Concavity in a coupling for hard-core bosons on a graph of six sites and eleven bonds

The bonds ⟨ij⟩ are 1–2, 2–3, 2–4, 2–5, 2–6, 3–4, 3–5, 3–6, 4–5, 4–6, 5–6. N bosons, at most one to a site, have H = Σ [V nᵢnⱼ − t(bᵢ†bⱼ + bⱼ†bᵢ)]. Bound the lowest eigenvalue E(V) over the whole range given, and at its midpoint the ground-state mean O of dH/dV, which is Σ nᵢnⱼ.
  (a) N = 4; t = 1; −1 ≤ V ≤ 3
  (b) N = 4; t = 1; −4 ≤ V ≤ 2
  (c) N = 4; t = 3; −4 ≤ V ≤ 0
  (d) N = 4; t = 3 on 2–3, 2–4, 2–5, 2–6 and 1 elsewhere; −1 ≤ V ≤ 5

Bounds are rounded outwards (lower ones down, upper ones up). Percentages come from the rounded numbers as printed.

(a) No off-diagonal element is positive, so by Perron–Frobenius some ground state is nonnegative and has every symmetry. Up to the site permutations (3 4 5 6) and (3 4), the amplitudes (with their weights) are ψ₁ on 111100 (6), ψ₂ on 101110 (4), ψ₃ on 011110 (4), ψ₄ on 001111 (1). The weight w counts the configurations that share an amplitude. H is symmetric for the squared norm Σ wψ², and ⟨H⟩ = Σ wψ(Hψ)/Σ wψ². On the amplitudes, H acts as
  (Hψ)₁ = (−4 + 4V)ψ₁ − 2ψ₂
  (Hψ)₂ = −3ψ₁ + (−3 + 3V)ψ₂ − ψ₃
  (Hψ)₃ = −ψ₂ + (−3 + 6V)ψ₃ − ψ₄
  (Hψ)₄ = −4ψ₃ + 6Vψ₄

For any positive ψ, the lowest level is a weighted average of the entry-by-entry ratios Hψ/ψ, as the overlap of ψ with that nonnegative ground state shows. So the least ratio is a lower bound (Barta). Barta's bound at the two ends:
  at V = −1, ψ = (14, 17, 33, 30) gives Hψ = (−146, −177, −344, −312) and E ≥ −73/7 ≥ −10.43
  at V = 3, ψ = (21, 39, 4, 2) gives Hψ = (90, 167, 19, 20) and E ≥ 167/39 ≥ 4.28
A minimum of linear functions is concave, so in between E lies above the chord through these bounds: E ≥ −6.7525 + 3.6775V.

The trial state (8, 10, 2, 1) gives
  E ≤ [−2496 − 2240 − 136 − 8 + (1536 + 1200 + 96 + 6)V]/(384 + 400 + 16 + 1) = (−4880 + 2838V)/801,
so −3.075 ≤ E(1) ≤ −2.54. The midpoint's ground state is a trial state at both ends, so E(midpoint ± s) ≤ E(midpoint) ± sO. Thus (4.28 + 2.54)/2 ≤ O ≤ (−2.54 + 10.43)/2, or 3.410 ≤ O ≤ 3.945. Numerically (uncertified) E(1) ≈ −2.550 and O ≈ 3.532, so the range is 15% of |O|.

(b) Now
  (Hψ)₁ = (−4 + 4V)ψ₁ − 2ψ₂
  (Hψ)₂ = −3ψ₁ + (−3 + 3V)ψ₂ − ψ₃
  (Hψ)₃ = −ψ₂ + (−3 + 6V)ψ₃ − ψ₄
  (Hψ)₄ = −4ψ₃ + 6Vψ₄

Barta's bound at the two ends:
  at V = −4, ψ = (2, 5, 59, 58) gives Hψ = (−50, −140, −1656, −1628) and E ≥ −814/29 ≥ −28.07
  at V = 2, ψ = (24, 37, 5, 2) gives Hψ = (22, 34, 6, 4) and E ≥ 11/12 ≥ 0.91
The chord gives E ≥ −8.75 + 4.83V.

The trial state (5, 6, 12, 11) gives
  E ≤ [−960 − 1080 − 2544 − 528 + (600 + 432 + 3456 + 726)V]/(150 + 144 + 576 + 121) = (−5112 + 5214V)/991,
so −13.580 ≤ E(−1) ≤ −10.41. The ends then give (0.91 + 10.41)/3 ≤ O ≤ (−10.41 + 28.07)/3, or 3.773 ≤ O ≤ 5.887. Numerically E(−1) ≈ −10.420 and O ≈ 5.231, so the range is 40% of |O|.

(c) Now
  (Hψ)₁ = (−12 + 4V)ψ₁ − 6ψ₂
  (Hψ)₂ = −9ψ₁ + (−9 + 3V)ψ₂ − 3ψ₃
  (Hψ)₃ = −3ψ₂ + (−9 + 6V)ψ₃ − 3ψ₄
  (Hψ)₄ = −12ψ₃ + 6Vψ₄

Barta's bound at the two ends:
  at V = −4, ψ = (11, 16, 51, 48) gives Hψ = (−404, −588, −1875, −1764) and E ≥ −625/17 ≥ −36.77
  at V = 0, ψ = (48, 52, 21, 14) gives Hψ = (−888, −963, −387, −252) and E ≥ −963/52 ≥ −18.52
The chord gives E ≥ −18.52 + 4.5625V.

The trial state (12, 13, 13, 11) gives
  E ≤ [−15984 − 13728 − 9828 − 1716 + (3456 + 2028 + 4056 + 726)V]/(864 + 676 + 676 + 121) = (−41256 + 10266V)/2337,
so −27.645 ≤ E(−2) ≤ −26.43. The ends then give (−18.52 + 26.43)/2 ≤ O ≤ (−26.43 + 36.77)/2, or 3.955 ≤ O ≤ 5.170. Numerically E(−2) ≈ −26.440 and O ≈ 4.407, so the range is 28% of |O|.

(d) Now
  (Hψ)₁ = (−4 + 4V)ψ₁ − 6ψ₂
  (Hψ)₂ = −9ψ₁ + (−3 + 3V)ψ₂ − ψ₃
  (Hψ)₃ = −ψ₂ + (−3 + 6V)ψ₃ − 3ψ₄
  (Hψ)₄ = −12ψ₃ + 6Vψ₄

Barta's bound at the two ends:
  at V = −1, ψ = (51, 57, 37, 51) gives Hψ = (−750, −838, −543, −750) and E ≥ −250/17 ≥ −14.71
  at V = 5, ψ = (33, 53, 3, 2) gives Hψ = (210, 336, 22, 24) and E ≥ 336/53 ≥ 6.33
The chord gives E ≥ −11.204 + 3.506V, with its left end kept and its slope rounded down.

The trial state (9, 12, 1, 1) gives
  E ≤ [−5832 − 5664 − 72 − 12 + (1944 + 1728 + 24 + 6)V]/(486 + 576 + 4 + 1) = (−11580 + 3702V)/1067,
so −4.192 ≤ E(2) ≤ −3.91. The ends then give (6.33 + 3.91)/3 ≤ O ≤ (−3.91 + 14.71)/3, or 3.413 ≤ O ≤ 3.600. Numerically E(2) ≈ −3.916 and O ≈ 3.477, so the range is 5.4% of |O|.